Confining the equilibrium size of ¹A₁ in two electrons on three charges 3/4 (isosceles triangle with apex angle 30°)

Two electrons move in the continuum around fixed point charges: X(1) and X(3) are each a distance R from X(2), at an angle of 30°. In atomic units Ĥ = h₁ + h₂ + 1/r₁₂ + C/R, with h = −∇²/2 − (3/4)/r_X(1) − (3/4)/r_X(2) − (3/4)/r_X(3). Here C/R is the centres' exact repulsion, so C is (9/16)/0.5176 + 2·(9/16)/1 ≈ 2.212. The point group is C2v, with X(1) at (0, 0.26, −0.32)R, X(2) at (0, 0, 0.64)R and X(3) at (0, −0.26, −0.32)R. E(R) is the lowest level in ¹A₁ (totally symmetric). Where is its minimum, with the shape held fixed?

Bounds are rounded outwards (lower ones down, upper ones up), C is rounded down in the bound for small R, and each chord's constant term comes from its rounded slope. Gaps and percentages come from the printed numbers, and the gaps are rounded up.

At each size, h is replaced by certified lower bounds on its levels, and 1/r₁₂ by the smaller (Q r₁₂ Q)⁻¹ on a set Q of orbital pairs. That is Bazley's lower bound on E, and it also gives a ρ below the next level. A normalized ψ of K correlated Gaussians gives the upper bound λ, with residual r = (Ĥ − λ)ψ. For a shift c that makes Ĥ + c positive, (Ĥ − E)(Ĥ − ρ)/(Ĥ + c) ≥ 0. This weighted form of Temple's inequality puts E within the gap μ(ρ + c)/(ρ − λ) of λ, for a certified μ ≥ ⟨r|(Ĥ + c)⁻¹|r⟩, rounded up far enough to cover the rounding of λ. An uncertified scan with a small basis locates the well and guides the choice of sizes. At R = 2.36, where ρ = −0.516 and c = 2.863:

K | λ | weighted gap
8 | −0.8638 | 0.0106·2.347/0.3478 ≤ 0.0716
16 | −0.8676 | 0.00235·2.347/0.3516 ≤ 0.0157
32 | −0.86852 | 0.000411·2.347/0.35252 ≤ 0.00274
64 | −0.868674 | 4.08×10⁻⁵·2.347/0.352674 ≤ 0.000272
128 | −0.8686887 | 3.83×10⁻⁶·2.347/0.3526887 ≤ 0.0000255
256 | −0.86868994 | 6.14×10⁻⁷·2.347/0.35268994 ≤ 0.00000409

The well's lowest upper bound is U = −0.86868994, at R = 2.36. Other sizes, each with its own c, can do with fewer Gaussians where they lie well above that:

R | Bazley | ρ | K | λ | weighted gap | best lower bound L | seconds
1.3 | −0.7175 | −0.094 | 16 | −0.6886 | 0.00217·3.305/0.5946 ≤ 0.0121 | −0.7007 | 6.3
2 | −0.8783 | −0.435 | 64 | −0.857980 | 3.71×10⁻⁵·2.58/0.422980 ≤ 0.000227 | −0.858207 | 9.5
2.25 | −0.8860 | −0.496 | 128 | −0.8678393 | 4.00×10⁻⁶·2.402/0.3718393 ≤ 0.0000259 | −0.8678652 | 23
2.33 | −0.8858 | −0.510 | 256 | −0.86862396 | 5.32×10⁻⁷·2.361/0.35862396 ≤ 0.00000351 | −0.86862747 | 62
2.351 | −0.8856 | −0.515 | 256 | −0.86868229 | 5.77×10⁻⁷·2.345/0.35368229 ≤ 0.00000383 | −0.86868612 | 67
2.36 | −0.8856 | −0.516 | 256 | −0.86868994 | 6.14×10⁻⁷·2.347/0.35268994 ≤ 0.00000409 | −0.86869403 | 65
2.373 | −0.8856 | −0.518 | 256 | −0.86868316 | 6.08×10⁻⁷·2.33/0.35068316 ≤ 0.00000404 | −0.86868720 | 64
2.395 | −0.8852 | −0.522 | 256 | −0.86862513 | 5.59×10⁻⁷·2.315/0.34662513 ≤ 0.00000374 | −0.86862887 | 63
2.48 | −0.8840 | −0.536 | 128 | −0.8678927 | 4.23×10⁻⁶·2.273/0.3318927 ≤ 0.0000290 | −0.8679217 | 21
2.8 | −0.8735 | −0.579 | 64 | −0.859681 | 4.71×10⁻⁵·1.862/0.280681 ≤ 0.000313 | −0.859994 | 9.9
4.2 | −0.7987 | −0.658 | 16 | −0.7892 | 0.00292·1.486/0.1312 ≤ 0.0331 | −0.7987 | 5.1
9 | −0.6531 | −0.613 | 8 | −0.6494 | 0.00363·1.332/0.0364 ≤ 0.1329 | −0.6531 | 6.2
19 | −0.5923 | −0.580 | 8 | −0.575 | no bound | −0.5923 | 15

Scaling lengths by R turns R²Ĥ into a kinetic energy plus R times a fixed potential, so R²E is concave and lies above its chords. Between sizes a and b, R²(E − U) is therefore at least its own chord less |U|(R − a)(b − R). Give each size with L > U the reach w = R√((L − U)/|U|), rounded down. By Cauchy–Schwarz, E stays above U between two sizes whose reaches add up to more than the step between them:

R | L − U | w | w + next w, against the step
1.3 | 0.16798994 | 0.571 | 0.79 > 0.7
2 | 0.01048294 | 0.219 | 0.2883 > 0.25
2.25 | 0.00082474 | 0.0693 | 0.089 > 0.08
2.33 | 0.00006247 | 0.0197 | 0.02463 > 0.021
2.351 | 0.00000382 | 0.00493 | —
2.36 | −0.00000409 | no reach | —
2.373 | 0.00000274 | 0.00421 | 0.02421 > 0.022
2.395 | 0.00006107 | 0.02 | 0.0937 > 0.085
2.48 | 0.00076824 | 0.0737 | 0.3537 > 0.32
2.8 | 0.00869594 | 0.28 | 1.47 > 1.4
4.2 | 0.06998994 | 1.19 | 5.67 > 4.8
9 | 0.21558994 | 4.48 | 15.18 > 10
19 | 0.27638994 | 10.7 | —

For small R, uniting the centres and dropping the electrons' repulsion (1s², charge 9/4) gives E ≥ −5.0625 + 2.2116/R, which is at least −0.64 up to R = 0.5. Its reach there is 0.256, and 0.827 > 0.8 joins it to R = 1.3. For large R, the lowest level of h is above −0.3998 at R = 19 and never falls on stretching (Lieb and Simon), so from there on E ≥ −0.7996 > U. Over all R, then, E is lowest between R = 2.351 and 2.373 (±0.47%). The chords there, rounded down to R²E ≥ 4.83129162 − 4.09727538R and 4.85794773 − 4.10857034R, keep E above −0.8686945 and −0.8686977, so that minimum is in [−0.8686977, −0.86868994]. The minimum is between 0.30618994 and 0.3061977 below separated centres with one 1s electron on a charge 3/4 and one 1s electron on another charge 3/4 (−9/32 − 9/32 = −0.5625), a depth known to ±0.0013%. Other ways of breaking up, or of changing shape, may lie lower. Bazley's bounds alone first exceed U at R = 1.3 and 4.2, going outwards.